The monomer–dimer gas on the corner-sharing octahedral lattice

The infinite corner-sharing octahedral lattice has sites A, B and C in each cell (r₁,r₂,r₃). The bonds are A–B, A–B(−1,0,0), A–B(0,0,−1), A–B(−1,0,−1), A–C, A–C(0,−1,0), A–C(0,0,−1), A–C(0,−1,−1), B–C, B–C(1,0,0), B–C(0,−1,0), B–C(1,−1,0) and their translates, where a bare letter means cell 0. Dimers cover bonds, no two sharing a site, with activity z = 1. Bound the pressure p = lim (ln Z)/N per site.

Bounds are rounded outwards (lower ones down, upper ones up), and the gaps between them come from the printed numbers.

By Heilmann–Lieb the matching polynomial's roots are real, with squares x ≤ 4(8 − 1) = 28. So p is the mean of g(x) = ½ ln(1 + x), whose derivatives alternate in sign. By Godsil, ⟨xᵏ⟩ counts closed walks of length 2k on the tree of self-avoiding paths.

From any site, the paths of 1, 2, … steps number 8, 56, 376, 2488, 16344, and the closed walks of 2, 4, … steps 8, 8² + 8×7 = 120, 8³ + 2×8×56 + 8×7² + 376 = 2176, then 43304 and 910848.
With eight rings of 3 bonds per cell, the mean first departs from that on the tree of all non-reversing paths at k = 3: 2192 − 6×8/3 = 2176.

For k = 0, 1, …, the moments mₖ = ⟨xᵏ⟩ begin 1, 8, 120, 2176, 43304, 910848, 19876672, 445290112. The means of (28 − x)xᵏ begin 20, 104, 1184, 17624, 301664, 5627072.

A Gauss, Radau or Lobatto rule replaces the spectrum by a few weighted nodes with the same moments up to order K, fixing none, one or both ends of x's range as nodes. The others are the roots of a polynomial that is orthogonal under the weight which vanishes at those ends. The rule integrates a Hermite interpolant of g, whose remainder has one sign, so rules with a node at 0 give lower bounds and the others upper bounds.
K = 1: Lobatto gives (5/7) g(0) + (2/7) g(28), so p ≥ 0.481.
   Gauss gives g(8), so p ≤ 1.099.
K = 2: Radau gives (7/15) g(0) + (8/15) g(15), so p ≥ 0.739.
   Radau gives (50/57) g(26/5) + (7/57) g(28) ≈ 0.800241 + 0.206764, so p ≤ 1.008.
K = 3: Lobatto gives (201/518) g(0) + 0.5498 g(148/13) + (47/756) g(28) ≈ 0 + 0.6918 + 0.1047, so p ≥ 0.796.
   Gauss, from the roots of 7x² − 152x + 376, gives 0.6783 g((76 − 2√786)/7) + 0.3217 g((76 + 2√786)/7) ≈ 0.457 + 0.481, so p ≤ 0.938.
K = 4: Radau, from the roots of 47x² − 1333x + 7211, gives 0.3033 g(0) + 0.4845 g(7.276) + 0.2122 g(21.09) ≈ 0 + 0.512 + 0.328, so p ≥ 0.840.
   Radau, from the roots of 134x² − 2389x + 4490, gives 0.5985 g(2.135) + 0.36736 g(15.69) + (243/7109) g(28) ≈ 0.342 + 0.517 + 0.058, so p ≤ 0.917.
K = 5: Lobatto, from the roots of 449x² − 10944x + 48505, gives 0.2677 g(0) + 0.4534 g(5.823) + 0.2592 g(18.55) + 0.01966 g(28) ≈ 0 + 0.435 + 0.385 + 0.033, so p ≥ 0.853.
   Gauss, from the roots of 729x³ − 25496x² + 216517x − 258920, gives 0.4956 g(1.425) + 0.3551 g(11.10) + 0.14929 g(22.448) ≈ 0.220 + 0.443 + 0.235, so p ≤ 0.898.
K = 6: Radau, from the roots of 32365x³ − 1346181x² + 15689064x − 44366473, gives 0.22471 g(0) + 0.39705 g(4.171) + 0.26831 g(14.08) + 0.10993 g(23.34) ≈ 0 + 0.326 + 0.364 + 0.175, so p ≥ 0.865.
   Radau, from the roots of 151475x³ − 4686838x² + 34098648x − 33331930, gives 0.4490 g(1.154) + 0.3484 g(9.319) + 0.1910 g(20.47) + 0.01162 g(28) ≈ 0.172 + 0.407 + 0.293 + 0.020, so p ≤ 0.892.

Gaps are relative to the last row's midpoint, p ≈ 0.878.
K | p ≥ | p ≤ | gap/p
6 | 0.865 | 0.892 | 3.1%
7 | 0.869 | 0.886 | 1.9%
8 | 0.8735 | 0.8829 | 1.1%
9 | 0.8749 | 0.8807 | 0.66%
These rules and 9 exact moments took 1 s. The Mayer series begins 4 − 30 + 1088/3 − 5413 ≈ −5076, with growing terms. At K = 8, knowing only x ≤ 56 gives p ≤ 0.8842, and having no ceiling p ≤ 0.8851, which multiply the gap by 1.1 and 1.2.

The covered share of the sites is ρ = ⟨zx/(1 + zx)⟩. Its derivatives in x alternate too, and the rules without the top node are Padé approximants. These are the first few.
ρ ≤ 8z/(1 + 8z) ≤ 0.8889
ρ ≥ 8z/(1 + 15z) = 0.5000
ρ ≤ (56z + 376z²)/(7 + 152z + 376z²) ≤ 0.8075
ρ ≥ (376z + 5024z²)/(47 + 1333z + 7211z²) ≥ 0.6285
ρ ≤ (5832z + 116488z² + 258920z³)/(729 + 25496z + 216517z² + 258920z³) ≤ 0.7600
K = 9 gives 0.700 ≤ ρ ≤ 0.724. The Bethe approximation, which ignores rings, gives p ≈ 0.8801, and that is not excluded by the bounds. As z → ∞, the upper rule for ½⟨ln x⟩ puts the entropy of close-packed dimers at most 0.6790 per site, where the Brègman–Kahn–Lovász bound ln(8!)/16 is 0.6628.